Temple and Lehmann bounds for a flat-bottomed well in two dimensions, |m| = 1

In the continuum in two dimensions, H = −∇² + V(r) (ħ = 1, mass ½), with V(r) = −60e^(−r⁴). Bound the lowest level E with |m| = 1, using N-term polynomials in r times r^(3/2) e^(−3.5r) or in r² times r^(3/2) e^(−3r²) as reduced radial functions. Errors are relative to the binding energy.

Bounds are rounded outwards (lower ones down, upper ones up), and Temple's parameter ρ is rounded down. Errors and the gap come from the printed numbers.

Temple's bound, E ≥ ⟨H⟩ − σ²/(ρ − ⟨H⟩) with σ² = ⟨H²⟩ − ⟨H⟩², follows from (H − E)(H − ρ) ≥ 0. It needs a ρ above ⟨H⟩ and no higher than the rest of this sector's spectrum. Interval arithmetic shows V + 0.75/r² ≥ −0.04 + 0.9075/sinh²(1.1r) − 80.661504 sech²(1.1r). That Pöschl–Teller potential, a constant plus α²s(s − 1)/sinh²(αr) − α²b(b + 1) sech²(αr) with α = 1.1, s = 1.5 and b = 7.68, adds −α²(b − s − 2n)² to that constant for n nodes. It therefore has its second level at −0.04 − (1.1·4.18)² ≈ −21.18, so take ρ = −22. For reference, node counting gives −40.0979753 < E < −40.0979752. The tables give the N-term Ritz upper bound, that state's variance and Temple bound, and Lehmann's lower bound. Brackets give errors from the middle of the node count's interval.

For u = r^(3/2) e^(−3.5r), Hu/u = 10.5/r − 12.25 − 60e^(−r⁴). ⟨1/r⟩ = 7/3 ≈ 2.333333 and ⟨e^(−r⁴)⟩ ≈ 0.8173617, so ⟨H⟩ ≈ −36.7917. The square is 110.25/r² − 257.25/r + 150.0625 − 1260e^(−r⁴)/r + 1470e^(−r⁴) + 3600e^(−2r⁴), so ⟨H²⟩ ≈ 900.375 − 600.250 + 150.063 − 2664.707 + 1201.522 + 2618.254 ≈ 1605.26 and σ² ≈ 251.6. Temple subtracts 251.6/14.79 ≈ 17.01.
With u normalized and ru added, the matrices of 1, H and H² are S ≈ [[1, 0.571429], [0.571429, 0.408163]], H ≈ [[−36.7917, −20.5897], [−20.5897, −12.0566]] and G ≈ [[1605.26, 797.498], [797.498, 464.488]]. From the unrounded entries, Ritz's equation is λ² + 43.3972λ + 240.719 ≈ 0. Lehmann's bound, the best Temple bound in the span, is the root below ρ of det(G − ρH − λ(H − ρS)), here λ² + 6.87043λ − 2123.14 ≈ 0.
N | Ritz | its σ² | its Temple bound | Lehmann
1 | −36.7 (8.5%) | 252 | −53.9 (34%) | −53.9 (34%)
2 | −36.8 (8.2%) | 286 | −56.2 (40%) | −49.7 (24%)
3 | −39.10 (2.5%) | 50.4 | −42.1 (5.0%) | −41.9 (4.5%)
4 | −39.80 (0.74%) | 59.2 | −43.2 (7.7%) | −41.5 (3.5%)
6 | −39.96 (0.34%) | 13.2 | −40.70 (1.5%) | −40.45 (0.88%)
8 | −40.068 (0.075%) | 13.0 | −40.79 (1.7%) | −40.31 (0.53%)
At N = 8 (1.1 s), the Ritz state's innermost 1% of probability carries 76% of σ², and its outermost 1% carries 4%.

For u = r^(3/2) e^(−3r²), Hu/u = 24 − 36r² − 60e^(−r⁴). ⟨r²⟩ = 1/3 ≈ 0.333333 and ⟨e^(−r⁴)⟩ ≈ 0.867351, so ⟨H⟩ ≈ −40.04105. The square is 576 − 1728r² + 1296r⁴ − 2880e^(−r⁴) + 3600e^(−2r⁴) + 4320r²e^(−r⁴), so ⟨H²⟩ ≈ 576.000 − 576.000 + 216.000 − 2497.971 + 2793.823 + 1094.640 ≈ 1606.492 and σ² ≈ 3.206. Temple subtracts 3.206/18.04 ≈ 0.1777.
Adding r²u gives S ≈ [[1, 0.333333], [0.333333, 0.166667]], H ≈ [[−40.0411, −13.2033], [−13.2033, −5.09773]] and G ≈ [[1606.49, 528.354], [528.354, 184.19]]. From the unrounded entries, Ritz's equation is λ² + 53.442347λ + 536.23026 ≈ 0. Lehmann's is λ² + 52.63068λ + 499.5653 ≈ 0.
N | Ritz | its σ² | its Temple bound | Lehmann
1 | −40.041 (0.14%) | 3.21 | −40.22 (0.30%) | −40.22 (0.30%)
2 | −40.054 (0.11%) | 2.73 | −40.21 (0.28%) | −40.21 (0.28%)
3 | −40.075 (0.057%) | 1.63 | −40.166 (0.17%) | −40.166 (0.17%)
4 | −40.0964 (0.0039%) | 0.144 | −40.1044 (0.016%) | −40.1040 (0.015%)
6 | −40.097899 (0.00019%) | 0.0117 | −40.09855 (0.0014%) | −40.09853 (0.0014%)
8 | −40.0979675 (0.000019%) | 0.00128 | −40.098039 (0.00016%) | −40.098032 (0.00014%)
At N = 8 (1.0 s), the Ritz state's innermost 1% of probability carries 5% of σ², and its outermost 1% carries 51%. The node count's ρ = −13.6 would take Lehmann's bound to −40.098011 (0.000089%).

With ρ = −22, the tables give at best −40.098032 ≤ E ≤ −40.0979675, a gap of 0.00016%.